A trapped atom with Weyl spin–orbit coupling

A spin-½ particle in three continuum dimensions has H = ½p² + ½r² + 0.25σ·p, with Pauli matrices σ and ħ = m = 1. Enclose E, the second level of total angular momentum J = 5/2.

Bounds, including intermediate ones, are rounded outwards (lower ones down, upper ones up). Relative gaps and percentages come from the printed numbers.

The oscillator states (n, ℓ) in this sector have ℓ = 2 or 3, and energy 2n + ℓ + 3/2. The term in σ·p joins (n, 2) to (n, 3), with the squared element 0.0625(n + 7/2), and (n, 3) to (n + 1, 2), with 0.0625(n + 1). The sector is a chain with energies aᵢ and bonds bᵢ from i to i + 1:
i | n, ℓ | aᵢ | bᵢ²
0 | 0, 2 | 3.5 | 7/32
1 | 0, 3 | 4.5 | 0.0625
2 | 1, 2 | 5.5 | 9/32
3 | 1, 3 | 6.5 | 0.125
4 | 2, 2 | 7.5 | 0.34375
5 | 2, 3 | 8.5 | 0.1875
6 | 3, 2 | 9.5 | 0.40625
7 | 3, 3 | 10.5 | 0.25

Cutting the chain gives upper bounds. For lower bounds, Cauchy–Schwarz trades each bond b of the tail for shifts −w and −b²/w of its two sites. If the tail then stays above ε, there are at most as many levels below ε as negative pivots dᵢ = aᵢ − ε − bᵢ²/dᵢ₊₁.

Keep 3 sites, with w alternating between 0.16 and 0.046 from b₂ on. Site 3 becomes 6.5 − 0.046 − (9/32)/0.16 ≥ 4.696, and site 4 becomes 7.5 − 0.16 − 0.125/0.046 ≥ 4.622. Every two sites these rise by 1.6 and 0.64. At ε = 4.611:
  d₂ = 0.889 − 0.16 ≈ 0.729
  d₁ = −0.111 − 0.0625/0.729 ≈ −0.196734
  d₀ = −1.111 + (7/32)/0.196734 ≈ 0.00091
With one negative pivot, E ≥ 4.611. The plain cut at ε = 4.624 has
  d₂ = 0.876
  d₁ = −0.124 − 0.0625/0.876 ≈ −0.19535
  d₀ = −1.124 + (7/32)/0.19535 ≈ −0.0042
With two negative pivots, E ≤ 4.624.

Keep 6 sites, with w alternating between 0.039 and 0.07 from b₅ on. Site 6 becomes 9.5 − 0.07 − 0.1875/0.039 ≥ 4.62230769, and site 7 becomes 10.5 − 0.039 − 0.40625/0.07 ≥ 4.65742857. Every two sites these rise by 0.40 and 1.1. At ε = 4.61179462:
  d₅ = 3.88820538 − 0.039 ≈ 3.84920538
  d₄ = 2.88820538 − 0.34375/3.84920538 ≈ 2.798901234
  d₃ = 1.88820538 − 0.125/2.798901234 ≈ 1.8435449974
  d₂ = 0.88820538 − (9/32)/1.8435449974 ≈ 0.7356460444
  d₁ = −0.11179462 − 0.0625/0.7356460444 ≈ −0.1967539567
  d₀ = −1.11179462 + (7/32)/0.1967539567 ≈ 0.000000048
With one negative pivot, E ≥ 4.61179462. The plain cut at ε = 4.61179474 has
  d₅ = 3.88820526
  d₄ = 2.88820526 − 0.34375/3.8882053 ≈ 2.79979686
  d₃ = 1.88820526 − 0.125/2.79979686 ≈ 1.843559164
  d₂ = 0.88820526 − (9/32)/1.843559164 ≈ 0.7356470967
  d₁ = −0.11179474 − 0.0625/0.7356470967 ≈ −0.1967539552
  d₀ = −1.11179474 + (7/32)/0.1967539552 ≈ −0.000000063
With two negative pivots, E ≤ 4.61179474.

In exact arithmetic, with gaps relative to the oscillator energy 1:
sites | first w | lower | upper | relative gap | seconds
2 | 0.086 | 4.610 | 4.685 | 0.075 | 0.03
3 | 0.16 | 4.611 | 4.624 | 0.013 | 0.03
4 | 0.045 | 4.61179 | 4.61212 | 3.3e-4 | 0.04
5 | 0.09 | 4.611794 | 4.611805 | 1.1e-5 | 0.03
6 | 0.039 | 4.61179462 | 4.61179474 | 1.2e-7 | 0.04
8 | 0.037 | 4.61179462676 | 4.61179462678 | 2.0e-11 | 0.03

The eigenstate's weights on sites 0 to 5 are about 0.1359, 0.7679, 0.0887, 0.0073, 1.2e-4 and 2.7e-6 (uncertified). Second-order perturbation theory from site 1 gives 4.5 + (7/32)/1 − 0.0625/1 ≈ 4.6563, which is above the best upper bound by 4.5% of 1.

The lowest level at four values of J:
J | without σ·p | lower | upper
1/2 | 1.5 | 1.41138 | 1.41139
3/2 | 2.5 | 2.35929 | 2.35930
5/2 | 3.5 | 3.31125 | 3.31126
7/2 | 4.5 | 4.26643 | 4.26644
Of these, J = 1/2 is the lowest.